Order of two Bloch levels at k = (0, 1/2, 1/2) in a monoclinic lattice with space group P2/m

A particle in the infinite continuum has H = −∇² + V, with

V = 0.6 C₁ + 0.8 C₂ + 0.5 C₃
C₁ = cos y
C₂ = cos x cos y
C₃ = cos y cos z

The coordinates are the phases bᵢ·r of the cell's reciprocal basis, so ∇² = ∂x² + 0.5∂x∂z + 0.75∂y² + 2∂z², with energies in units of ħ²b₁²/2m. Reciprocal vectors G = (h, j, l) have integer entries, and |G|² = h² + 0.5hl + 0.75j² + 2l².

At Bloch vector k = (0, 1/2, 1/2), sector A is even under (x, y, z) → (−x, −y, −z), and odd under (x, −y, z). Sector B is even under (−x, −y, −z) and (x, −y, z). Bound their lowest levels, E_A and E_B, and Δ = E_B − E_A.

Bounds are rounded outwards (lower ones down, upper ones up), and each term in a sum's upper bound is rounded up. Percentages, and bounds on Δ for this V, come from the printed numbers.

Term by term, V ≥ v = −(0.6×1 + 0.8×1 + 0.5×1) = −1.9.

Sector A has symmetrized waves of kinetic energy 0.6875, 1.4375, 1.9375, …, of which eight are needed.

function | kinetic energy t | mean square
f₁ = sin(y/2) sin(z/2) | 0.6875 | 1/4
f₂ = sin(x − z/2) sin(y/2) | 1.4375 | 1/4
f₃ = sin(x + z/2) sin(y/2) | 1.9375 | 1/4
f₄ = sin(3y/2) sin(z/2) | 2.1875 | 1/4
f₅ = sin(x − z/2) sin(3y/2) | 2.9375 | 1/4
f₆ = sin(x + z/2) sin(3y/2) | 3.4375 | 1/4
f₇ = sin(y/2) sin(3z/2) | 4.6875 | 1/4
f₈ = sin(3y/2) sin(3z/2) | 6.1875 | 1/4

C₁f₁ = −(1/2) f₁ + (1/2) f₄
C₂f₁ = (1/4) f₂ − (1/4) f₃ − (1/4) f₅ + (1/4) f₆
C₃f₁ = (1/4) f₁ − (1/4) f₄ − (1/4) f₇ + (1/4) f₈
Vf₁ = −0.175 f₁ + 0.2 f₂ − 0.2 f₃ + 0.175 f₄ − 0.2 f₅ + 0.2 f₆ − 0.125 f₇ + 0.125 f₈

So f₁ has energy θ = 0.6875 − 0.175 = 0.5125, and squared couplings (after normalization) w₂ = 0.2² = 0.04, w₃ = 0.2² = 0.04, w₄ = 0.175² = 0.030625, w₅ = 0.2² = 0.04, w₆ = 0.2² = 0.04, w₇ = 0.125² = 0.015625 and w₈ = 0.125² = 0.015625. Orthogonal to f₁, H ≥ t + v ≥ 1.4375 − 1.9 = −0.4625. By the Schur complement, any E below −0.4625 with Σ w/(t + v − E) ≤ θ − E is a lower bound. At E = −0.51 the sum is 0.04/0.0475 + 0.04/0.5475 + 0.030625/0.7975 + 0.04/1.5475 + 0.04/2.0475 + 0.015625/3.2975 + 0.015625/4.7975 ≤ 0.843 + 0.074 + 0.039 + 0.026 + 0.020 + 0.005 + 0.004 = 1.011, and θ − E = 1.0225, so E_A ≥ −0.51. Temple's inequality gives nothing from f₁, since −0.4625, the bound on the sector's second level, doesn't exceed θ. V averages −0.3 in f₂, so f₁ + u f₂ has energy (0.5125 + 0.4 u + 1.1375 u²)/(1 + u²), and u = −0.29 gives E_A ≤ 0.46.

Sector B starts at t = 0.6875, 1.4375, 1.9375, …, of which eight are needed.

function | t | mean square
g₁ = cos(y/2) cos(z/2) | 0.6875 | 1/4
g₂ = cos(x − z/2) cos(y/2) | 1.4375 | 1/4
g₃ = cos(x + z/2) cos(y/2) | 1.9375 | 1/4
g₄ = cos(3y/2) cos(z/2) | 2.1875 | 1/4
g₅ = cos(x − z/2) cos(3y/2) | 2.9375 | 1/4
g₆ = cos(x + z/2) cos(3y/2) | 3.4375 | 1/4
g₇ = cos(y/2) cos(3z/2) | 4.6875 | 1/4
g₈ = cos(3y/2) cos(3z/2) | 6.1875 | 1/4

C₁g₁ = (1/2) g₁ + (1/2) g₄
C₂g₁ = (1/4) g₂ + (1/4) g₃ + (1/4) g₅ + (1/4) g₆
C₃g₁ = (1/4) g₁ + (1/4) g₄ + (1/4) g₇ + (1/4) g₈
Vg₁ = 0.425 g₁ + 0.2 g₂ + 0.2 g₃ + 0.425 g₄ + 0.2 g₅ + 0.2 g₆ + 0.125 g₇ + 0.125 g₈

Here θ = 0.6875 + 0.425 = 1.1125, and w₂ = 0.2² = 0.04, w₃ = 0.2² = 0.04, w₄ = 0.425² = 0.180625, w₅ = 0.2² = 0.04, w₆ = 0.2² = 0.04, w₇ = 0.125² = 0.015625 and w₈ = 0.125² = 0.015625. E must stay below 1.4375 − 1.9 = −0.4625. At E = −0.5 the sum is 0.04/0.0375 + 0.04/0.5375 + 0.180625/0.7875 + 0.04/1.5375 + 0.04/2.0375 + 0.015625/3.2875 + 0.015625/4.7875 ≤ 1.067 + 0.075 + 0.230 + 0.027 + 0.020 + 0.005 + 0.004 = 1.428, and θ − E = 1.6125, so E_B ≥ −0.5. Temple fails, as −0.4625 ≤ θ. V averages 0 in g₄, so g₁ + u g₄ has energy (1.1125 + 0.85 u + 2.1875 u²)/(1 + u²), and u = −0.35 gives E_B ≤ 0.97.

So far −0.96 ≤ Δ ≤ 1.48, which leaves the order open. Now let P project on a sector's n functions of least kinetic energy, listed above or not. Ritz's upper bound ignores the rest. Schur's lower bound keeps the couplings to them, but lowers V to −1.9 among them. Aronszajn's lowers W = V + 1.9 ≥ 0 to WP(PWP)⁻¹PW, and also bounds the second level, which Temple's inequality needs.

sector | n | Ritz (upper) | Schur | Aronszajn | Temple | (upper − best lower)/splitting | time
A | 1 | 0.52 | −0.51 | −0.49 | no bound | 182% | 4 ms
A | 3 | 0.44 | 0.03 | 0.10 | −1.96 | 61% | 5 ms
A | 7 | 0.360 | 0.343 | 0.343 | 0.283 | 3.1% | 4 ms
A | 17 | 0.34852 | 0.34784 | 0.34786 | 0.34264 | 0.12% | 6 ms
A | 38 | 0.348006 | 0.347992 | 0.347993 | 0.347800 | 0.0023% | 8 ms
A | 84 | 0.34799419 | 0.34799416 | 0.34799416 | 0.34799350 | 5.4×10⁻⁶% | 18 ms
B | 1 | 1.12 | −0.50 | −0.48 | no bound | 289% | 4 ms
B | 3 | 1.04 | 0.07 | 0.17 | no bound | 157% | 5 ms
B | 7 | 0.917 | 0.892 | 0.894 | 0.816 | 4.1% | 4 ms
B | 17 | 0.90291 | 0.90231 | 0.90232 | 0.89695 | 0.11% | 4 ms
B | 38 | 0.902453 | 0.902437 | 0.902438 | 0.902207 | 0.0027% | 8 ms
B | 84 | 0.90244012 | 0.90244006 | 0.90244006 | 0.90243881 | 1.1×10⁻⁵% | 15 ms

Hence 0.55444587 ≤ Δ ≤ 0.55444596, and A is lower. Among all the levels at this k (uncertified), E_A is band 2 and E_B is band 4.

First-order perturbation theory gives Δ = 0.6. Second order gives 0.5125 − 0.04/0.75 − 0.04/1.25 − 0.030625/1.5 − 0.04/2.25 − 0.04/2.75 − 0.015625/4 − 0.015625/5.5 ≈ 0.3677 for A, which is provably too high, by about 3.6% of |Δ|. For B it gives 1.1125 − 0.04/0.75 − 0.04/1.25 − 0.180625/1.5 − 0.04/2.25 − 0.04/2.75 − 0.015625/4 − 0.015625/5.5 ≈ 0.8677, which is provably too low, by about 6.3% of |Δ|.

By Hellmann–Feynman, ⟨C⟩ is a level's slope in that term's amplitude. The means in the converged states are uncertified, and the last column is proved.

term | mean in f₁ | in state A | in g₁ | in state B | Δ without the term
C₁ | −1/2 | −0.66 | 1/2 | 0.17 | [−0.000001, 0.000001]
C₂ | 0 | −0.32 | 0 | −0.14 | [0.469, 0.470]
C₃ | 1/4 | 0.28 | 1/4 | 0.06 | [0.656, 0.657]